The saturation field of the Kondo lattice model on a two-dimensional net with 8-rings and three sites per cell

Spin-½ electrons move on an infinite two-dimensional lattice with sites A, B and C in each cell. Each site i also has a localized spin ½, labelled i′. Each cell's bonds, with the far end's cell offset in brackets, are of two types:
  α: A–C, A–C(1,0)
  β: B–C, B–A(0,1)
Coordination numbers are 3 for A and C, and 2 for B.

  H = −Σ_bonds t T_ij + Σ_sites J_K S_i·S_i′,

with T_ij = Σ_σ (c†_iσ c_jσ + h.c.), n_i = n_i↑ + n_i↓ and S_i the spin at i. Here t = 1 and J_K = 4. There is n = 1 electron per site. A field adds −ω times the total Sᶻ. What is the least ω = ω_c at which the state with all spins up is a ground state?

Bounds are rounded outwards (lower ones down, upper ones up), and Lanczos's values of Δ up; a tiny safety margin can shift even round values. Percentages come from the printed bounds.

A lower bound on ω_c. The polarized state cannot hop, and is an eigenstate of H with energy 1 per site. If one flipped spin changes H by Δ, a dilute gas of them wins for ω < −Δ. Apply 3 S⁻_A − S⁻_A′ + 2 S⁻_B − S⁻_B′ − 3 S⁻_C + S⁻_C′, summed over the cells R with phase exp(ik·R) at k = (0, π). Lanczos's recursion from this state has the diagonal elements −3.28, ≈−0.85094, ≈−2.9137, ≈−1.3427, ≈−2.5064 and squared couplings 12.1216, ≈7.2511, ≈6.0152, ≈10.258. Numbers marked ≈ are rounded from exact fractions, which the later steps use. Two vectors give Δ ≤ −5.7528, and further ones −6.5507, −6.8321 and −7.0615.
A larger basis has every configuration, up to translation, that H reaches in a few steps from a flip within one site. With 124 of them, the lowest Δ is about −6.818 at k = (0, 0), −7.063 at (0, π/2), −7.188 at (0, π), −6.599 at (2π/3, −2π/3), −6.821 at (2π/3, 2π/3), −6.348 at (π, 0) and −6.424 at (π, π/2). At k = (0, π) the proved bounds are:
steps | configurations | ω_c is at least
1 | 14 | 5.8888
2 | 28 | 6.5768
3 | 52 | 6.8577
4 | 84 | 7.0795
6 | 172 | 7.2615
9 | 364 | 7.3642
12 | 628 | 7.4056
The flip can also fall apart. A hole at k = (0, π) changes H by at most −3.7320, and a distant down electron at k = (0, 0) by at most −3.7320, so ω_c ≥ 7.464, which is better.

An upper bound. Spread the terms of one cell of H − ωSᶻ over equivalent places in a cluster operator h, or in several (I, II, …). The whole is then a positive sum of symmetric copies of these, so if all spins up is lowest in each, it is an exact ground state. The table has the least ω for which this was proved, with each type of term's total shared equally and with the shares optimized. In equal sharing, each of several clusters counts once for every symmetric copy that it has per cell. The equivalent sites are A ~ C. Sites are named by position, so B10 is site B of cell (1,0).
row | sites | bonds | equal weights | optimized | excess over 7.464 | seconds
(a) | B00 C00; A00 C00 | 1β; 1α | 8.325 | 7.801 | 4.5% | 0.1
(b) | A00 B00 C00 | 1α 1β | 7.924 | 7.727 | 3.5% | 0.1
(c) | A00 A10 B10 C10 | 2α 1β | 8.707 | 7.659 | 2.6% | 0.6

Row (a), with sites numbered from 1 as listed, has bonds β 12 in I and α 12 in II. At ω = 7.81, take
  h on I = −2 T_12 + 4 S_1·S_1′ − 2.888 Sᶻ_2 − 0.006 Sᶻ_2′ − 7.81 Sᶻ_1 − 7.81 Sᶻ_1′.
  h on II = −2 T_12 + 8(S_1·S_1′ + S_2·S_2′)/2 − 12.732(Sᶻ_1 + Sᶻ_2)/2 − 15.614(Sᶻ_1′ + Sᶻ_2′)/2.
All spins up has −8.257 and −12.173. With Sᶻ lower by ½, 1, 3/2, … the lowest levels exceed that by about 0.05, 0.006, 0.05, 0.01, 3.83, 5.85, 12.69, 18.51 on I; 0.18, 0.006, 3.51, 5.27, 11.65, 15.31, 22.16, 28.35 on II. So ω_c ≤ 7.81. The table's 7.801 has a separate certificate, not shown, with less rounded coefficients.

Row (b) has bonds α 13, β 23. At ω = 7.73, take
  h = −2 T_13 − 2 T_23 + 1.368 S_1·S_1′ + 6.632 S_3·S_3′ + 4 S_2·S_2′ − 4.633 Sᶻ_1 − 10.827 Sᶻ_3 − 2.651 Sᶻ_1′ − 12.809 Sᶻ_3′ − 7.73 Sᶻ_2 − 7.73 Sᶻ_2′.
All spins up has −20.19. The levels exceed that by about 0.13, 0.003, 2.02, 2.34, 4.98, 6.87, 11.40, 14.99, 21.75, 26.81, 37.62, 46.38. So ω_c ≤ 7.73. The table's 7.727 has a separate certificate.

Row (c) has bonds α 14 24, β 34. At ω = 7.66, take
  h = −2(T_14 + T_24)/2 − 2 T_34 + 1.897(S_1·S_1′ + S_2·S_2′)/2 + 6.103 S_4·S_4′ + 4 S_3·S_3′ − 4.887(Sᶻ_1 + Sᶻ_2)/2 − 10.433 Sᶻ_4 − 3.641(Sᶻ_1′ + Sᶻ_2′)/2 − 11.679 Sᶻ_4′ − 7.66 Sᶻ_3 − 7.66 Sᶻ_3′.
All spins up has −19.98. The levels exceed that by about 0.07, 0.001, 0.87, 1.25, 2.42, 2.91, 4.55, 6.06, 7.96, 9.50, 13.69, 16.21, 22.90, 27.80, 37.74, 45.96. So ω_c ≤ 7.66. The table's 7.659 has a separate certificate.

Row (c) is best, and equal weights reach only 7.924. Result: 7.464 ≤ ω_c ≤ 7.659. So no larger complex can lie more than 0.195 per flip below the best of the trial states. The upper bound comes from the separate certificate for row (c).